Casimir bounds for a Heisenberg magnet on an infinite decorated chain of five sites per cell

Site i has spin sᵢ and spin vector Sᵢ (ħ = 1). H is the sum of h over all shifts of the site numbers by multiples of 5. Enclose the ground-state energy per cell, e₀, for
  (a) h = 2S₁·S₂ + S₁·S₇ + S₂·S₃ + 2S₃·S₄ + 2S₃·S₅ + S₃·S₈ + 2S₄·S₁₀, with all spins 1/2
  (b) h = S₁·S₂ + 2S₁·S₇ + S₂·S₃ + S₃·S₄ + S₃·S₅ + 2S₃·S₈ + S₄·S₁₀, with spin 1/2 on sites 1 and 4; 5/2 on sites 2, 3 and 5
  (c) h = S₁·S₂ + S₁·S₇ + S₂·S₃ + S₃·S₄ + S₃·S₅ + S₃·S₈ + S₄·S₁₀, with spin 2 on sites 1, 2, 4 and 5; 3/2 on site 3

Bounds are rounded outwards (lower ones down, upper ones up). Percentages come from the rounded numbers as printed.

(a) Giving each term its own lowest eigenvalue, e₀ ≥ −33/4. Larger blocks can do better, and the addition of angular momenta solves some of them. Translates of a term count as the same term.

If the spins of two groups of sites add up to p ≥ q, the scalar product of their spin vectors is at least −q(p + 1). Allowing stars (a site with some of its neighbours), write h as the sum of the left sides in
  S₁·S₂ ≥ −(1/2)·(3/2) = −3/4
  (1/2)S₁·(S₂ + S₇) ≥ −(1/2)·(1/2)·2 = −1/2
  (1/2)S₇·(S₁ + S₆ + S₈) ≥ −(1/2)·(1/2)·(5/2) = −5/8
  (1/2)S₃·(S₄ + S₅) ≥ −1/2
  (1/2)S₈·(S₃ + S₇ + S₉ + S₁₀ + S₁₃) ≥ −(1/2)·(1/2)·(7/2) = −7/8
  S₄·(S₃ + S₁₀) ≥ −(1/2)·2 = −1
  S₁₀·(S₄ + S₈) ≥ −1
The shared terms add up: 1 + 1/2 + 1/2 = 2 for S₁·S₂; 1/2 + 1/2 = 1 for S₁·S₇, S₂·S₃; 1/2 + 1/2 + 1 = 2 for S₃·S₄, S₃·S₅; (1/2)·2 = 1 for S₃·S₈; 1 + 1 = 2 for S₄·S₁₀. So e₀ ≥ −21/4 = −5.25. Allowing bipartite blocks (two groups with every bond between them) gains nothing.

For an upper bound, take the state, repeated every ten sites, with
  S₄ + S₈ (spin 1) and S₃ + S₁₀ (spin 1) coupled to spin 0, with scalar product −2
  the singlets S₁·S₂ = S₆·S₇ = S₉·S₁₅ = −3/4
In a group of sites at its largest spin p, Sᵢ acts as sᵢ/p times the group's spin, and an inner bond gives sᵢsⱼ. A bond between separate factors of the state gives ⟨Sᵢᶻ⟩⟨Sⱼᶻ⟩. Two cells give e₀ ≤ [2·(−3/4) + 2·(−1/2) − 1/2 + 2·(−1/2) + 2·(−3/4) + 2·(−1/2) + 2·(−3/4)]/2 = −4.

Hence −5.25 ≤ e₀ ≤ −4, a gap of 31% of the trial energy's depth below the spectrum's mean (at 0).

(b) Term by term, e₀ ≥ −175/4.

Allowing stars, write h as the sum of the left sides in
  S₁·S₇ ≥ −(1/2)·(7/2) = −7/4
  S₄·S₁₀ ≥ −7/4
  S₁·(S₂ + S₇) ≥ −(1/2)·6 = −3
  S₈·(S₃ + S₇ + S₉ + S₁₀ + S₁₃) ≥ −(5/2)·(23/2) = −115/4
Here 1 + 1 = 2 for S₁·S₇; 1·2 = 2 for S₃·S₈. So e₀ ≥ −141/4 = −35.25. Allowing bipartite blocks gains nothing.

For an upper bound, take the state, repeated every ten sites, with
  S₁₂ and S₆ coupled to spin 2 down, with scalar product −7/4 and ⟨S₆ᶻ⟩ = 1/3, ⟨S₁₂ᶻ⟩ = −7/3
  S₇ and S₁ coupled to spin 2 up, with scalar product −7/4 and ⟨S₁ᶻ⟩ = −1/3, ⟨S₇ᶻ⟩ = 7/3
  S₁₀ᶻ = S₃ᶻ = 5/2, S₄ᶻ = −1/2, S₅ᶻ = S₈ᶻ = −5/2, S₉ᶻ = 1/2
The moments follow from a rule: if spins p and q are coupled to total spin S with Sᶻ = S, the first has the mean z component [S(S+1) + p(p+1) − q(q+1)]/(2S + 2). Two cells give e₀ ≤ [(−1/3)·(−7/3) + 2·(−7/4) + (−7/3)·(5/2) + (5/2)·(−1/2) + (5/2)·(−5/2) + 2·(5/2)·(−5/2) + (−1/2)·(5/2) + (1/3)·(7/3) + 2·(−7/4) + (7/3)·(−5/2) + (−5/2)·(1/2) + (−5/2)·(5/2) + 2·(−5/2)·(5/2) + (1/2)·(−5/2)]/2 = −1073/36 ≤ −29.8055.

Hence −35.25 ≤ e₀ ≤ −29.8055, a gap of 18% of the trial energy's depth below the spectrum's mean (at 0).

(c) Term by term, e₀ ≥ −141/4.

Allowing stars, write h as the sum of the left sides in
  (1/2)S₁·(S₂ + S₇) ≥ −(1/2)·2·5 = −5
  (1/2)S₇·(S₁ + S₆ + S₈) ≥ −(1/2)·2·(13/2) = −13/2
  (1/2)S₈·(S₃ + S₇ + S₉ + S₁₀ + S₁₃) ≥ −(1/2)·(3/2)·10 = −15/2
  (1/2)S₄·(S₃ + S₁₀) ≥ −(1/2)·2·(9/2) = −9/2
  (1/2)S₁₀·(S₄ + S₈) ≥ −9/2
Here 1/2 + 1/2 = 1 for S₁·S₂, S₁·S₇, S₂·S₃, S₃·S₄, S₃·S₅, S₄·S₁₀; (1/2)·2 = 1 for S₃·S₈. So e₀ ≥ −28. Allowing bipartite blocks gains nothing.

For an upper bound, take the state, repeated every ten sites, with
  S₁ + S₆ (spin 4) and S₇ coupled to spin 2 up, with scalar product −10 and ⟨S₁ᶻ⟩ = ⟨S₆ᶻ⟩ = 5/3, ⟨S₇ᶻ⟩ = −4/3
  S₉ and S₈ + S₁₅ (spin 7/2) coupled to spin 3/2 down, with scalar product −9 and ⟨S₈ᶻ⟩ = −81/70, ⟨S₉ᶻ⟩ = 6/5, ⟨S₁₅ᶻ⟩ = −54/35
  S₁₀ᶻ = 2, S₂ᶻ = S₄ᶻ = −2, S₃ᶻ = 3/2
Two cells give e₀ ≤ [(5/3)·(−2) − 5 + (−2)·(3/2) + (3/2)·(−2) + (3/2)·(−54/35) + (3/2)·(−81/70) + (−2)·2 − 5 + (5/3)·(−2) + (−4/3)·(−81/70) − 27/7 + (−81/70)·2 + (−81/70)·(3/2) − 36/7]/2 = −8867/420 ≤ −21.1119.

Hence −28 ≤ e₀ ≤ −21.1119, a gap of 33% of the trial energy's depth below the spectrum's mean (at 0).